How many s, p, d, f and g electrons does Fm³⁺ have?

The fermium ion Fm³⁺ has 97 electrons and a fixed nucleus, with H = Σᵢ(−½∇ᵢ² − 100/rᵢ) + W (continuum, nonrelativistic, atomic units), where W sums 1/rᵢⱼ over 4656 pairs. Let n count the electrons with orbital angular momentum l. Bound ⟨n⟩ in an exact ground state, of energy E.

Bounds are rounded outwards (lower ones down, upper ones up). The gap and percentages come from the printed numbers.

The Hartree–Fock determinant [Rn] 5f¹¹ ⁴I° gives E ≤ −31281. So for any number t, a lower bound L on H + tn gives, in the ground state, t⟨n⟩ ≥ L − E ≥ L + 31281. Smearing the 97 electrons to Gaussians of width s lowers their repulsion, and their difference from a screening charge (charges q shaped like exp(−r²/a²)) has a positive Coulomb energy. Dropping that square gives Onsager's inequality W ≥ Σᵢu(rᵢ) − D, with u(r) = maxₛ[Σq erf(r/√(a² + s²))/r − 1/(√(2π)s)] and D = ΣΣqq′/√(π(a² + a′²)). That leaves independent electrons, whose lowest levels we add up. At t = 0, (q, a) = (3.8, 0.021), (14.8, 0.077), (37.7, 0.23), (39.1, 0.75) gives D ≤ 11988.27 (the unrounded sum of self-energies near 274, 1135, 2465, 813 and cross terms near 795, 700, 223, 2596, 866, 2120). At a few radii, with one term for each Gaussian and the smeared electron's self-energy last, adding the terms as rounded:

r | best s | u(r) | screened charge 100 − ru
0.01 | 0.011 | 171 + 214 + 185 + 59 − 36 = 593 | 94.1
0.03 | 0.016 | 113 + 202 + 183 + 59 − 25 = 532 | 84.0
0.1 | 0.034 | 38.0 + 134.2 + 172.3 + 58.4 − 11.7 = 391.2 | 60.9
0.3 | 0.081 | 12.7 + 49.3 + 115.4 + 55.5 − 4.9 = 228.0 | 31.6
1 | 0.28 | 3.80 + 14.80 + 37.70 + 36.08 − 1.42 = 90.96 | 9.0
3 | 1.2 | 1.27 + 4.93 + 12.56 + 13.00 − 0.33 = 31.43 | 5.7

Lower bounds on the filled levels of −½∇² − 100/r + u are 1s² −4423.80, 2s² −787.34, 2p⁶ −765.93, 3s² −206.95, 3p⁶ −195.82, 3d¹⁰ −174.58, 4s² −56.44, 4p⁶ −51.05, 4d¹⁰ −40.82, 4f¹⁴ −26.47, 5s² −13.94, 5p⁶ −11.68, 5d¹⁰ −7.61, 6s² −3.31, 6p⁶ −2.68, 5f¹¹ −2.66, so E ≥ −19776.46 − 11988.27 ≥ −31765. That gap, 484 or 1.5% of the upper bound's size, gets divided by t, so t can't be small, while a large t distorts the atom.

The term tn shifts every level of one l by t, so t > 0 bounds the count from below and t < 0 from above. Each time the screening is refitted and the levels are refilled. An l that the determinant leaves empty is only lowered. The table has the best t of a round series, and, if that gives information, a smaller and a larger one.

l | t | L | count
s | 100 | −31029 | ≥ 2.5
s | 200 | −30429 | ≥ 4.2
s | 500 | −29208 | ≥ 4.1
s | −20 | −32253 | ≤ 48.6
s | −50 | −33466 | ≤ 43.7
s | −100 | −36013 | ≤ 47.4
p | 100 | −30172 | ≥ 11.0
p | 200 | −28972 | ≥ 11.5
p | 500 | −27090 | ≥ 8.3
p | −20 | −32604 | ≤ 66.2
p | −50 | −34239 | ≤ 59.2
p | −100 | −37540 | ≤ 62.6
d | 20 | −31296 | ≥ −0.8 (no information)
d | 50 | −30719 | ≥ 11.2
d | 100 | −30217 | ≥ 10.6
d | −20 | −32706 | ≤ 71.3
d | −50 | −34444 | ≤ 63.3
d | −100 | −37961 | ≤ 66.8
f | 20 | −31463 | ≥ −9.1 (no information)
f | 50 | −31231 | ≥ 1.0
f | 100 | −31231 | ≥ 0.5
f | −20 | −32547 | ≤ 63.3
f | −50 | −34074 | ≤ 55.9
f | −100 | −37187 | ≤ 59.1
g | −20 | −32177 | ≤ 44.8
g | −50 | −33347 | ≤ 41.4
g | −100 | −36137 | ≤ 48.6

With the p levels raised by 200, (q, a) = (4, 0.022), (16.5, 0.083), (35.1, 0.24), (38.6, 0.84) gives D ≤ 11261.02 and, per electron, the lower bounds 1s² −4438.94, 2s² −799.33, 2p⁶ −578.27, 3s² −217.67, 3d¹⁰ −185.42, 4s² −65.07, 4d¹⁰ −49.62, 4f¹⁴ −35.59, 5s² −19.21, 5d¹⁰ −12.49, 5f¹⁴ −6.91, 3p⁶ −6.61, 6s² −5.26, 6d¹⁰ −3.01, 7s² −2.20, 6f³ −1.67, so H + tn ≥ −17710.05 − 11261.02 ≥ −28972. Compared with t = 0, the filling has 3 more in 5f, 10 more in 6d, 3 more in 6f and 2 more in 7s, with 6 fewer in 4p, 6 fewer in 5p and 6 fewer in 6p. Hence the p count is ≥ (−28972 + 31281)/200 ≥ 11.5.

With the d levels lowered by 50, (q, a) = (4.9, 0.025), (19.3, 0.093), (37.4, 0.29), (31.4, 1.5) gives D ≤ 10098.49 and, per electron, the lower bounds 1s² −4455.39, 2s² −815.71, 2p⁶ −794.14, 3d¹⁰ −252.37, 3s² −234.53, 3p⁶ −223.45, 4d¹⁰ −114.55, 4s² −79.77, 4p⁶ −74.47, 5d¹⁰ −74.17, 6d¹⁰ −59.45, 7d¹⁰ −53.65, 8d¹⁰ −51.80, 9d¹⁰ −51.14, 4f −51.04, so H + tn ≥ −24345.50 − 10098.49 ≥ −34444. Compared with t = 0, the filling has 10 more in 6d, 10 more in 7d, 10 more in 8d and 10 more in 9d, with 13 fewer in 4f, 2 fewer in 5s, 6 fewer in 5p, 11 fewer in 5f, 2 fewer in 6s and 6 fewer in 6p. Hence the d count is ≤ (−34444 + 31281)/(−50) ≤ 63.3.

With the g levels lowered by 50, (q, a) = (4.4, 0.023), (18.4, 0.089), (39.2, 0.3), (32.1, 1.4) gives D ≤ 10012.57 and, per electron, the lower bounds 1s² −4461.75, 2s² −822.42, 2p⁶ −801.34, 3s² −237.91, 3p⁶ −227.13, 3d¹⁰ −206.78, 4s² −79.42, 4p⁶ −74.21, 4d¹⁰ −64.51, 5g¹⁸ −60.10, 6g¹⁸ −52.70, 4f¹⁴ −51.43, 7g −51.06, so H + tn ≥ −23333.46 − 10012.57 ≥ −33347. Compared with t = 0, the filling has 18 more in 5g, 18 more in 6g and 1 more in 7g, with 2 fewer in 5s, 6 fewer in 5p, 10 fewer in 5d, 11 fewer in 5f, 2 fewer in 6s and 6 fewer in 6p. Hence the g count is ≤ (−33347 + 31281)/(−50) ≤ 41.4.

Taking the best rows, and that each count lies between 0 and 97:

l | determinant | certified
s | 2 + 2 + 2 + 2 + 2 + 2 | 4.2 to 43.7
p | 6 + 6 + 6 + 6 + 6 | 11.5 to 59.2
d | 10 + 10 + 10 | 11.2 to 63.3
f | 14 + 11 | 1.0 to 55.9
g | 0 | 0.0 to 41.4

The lower bounds account for 27.9 of the 97 electrons, or 29%. The table shows a positive mean count for s, p, d and f, and leaves that open for g.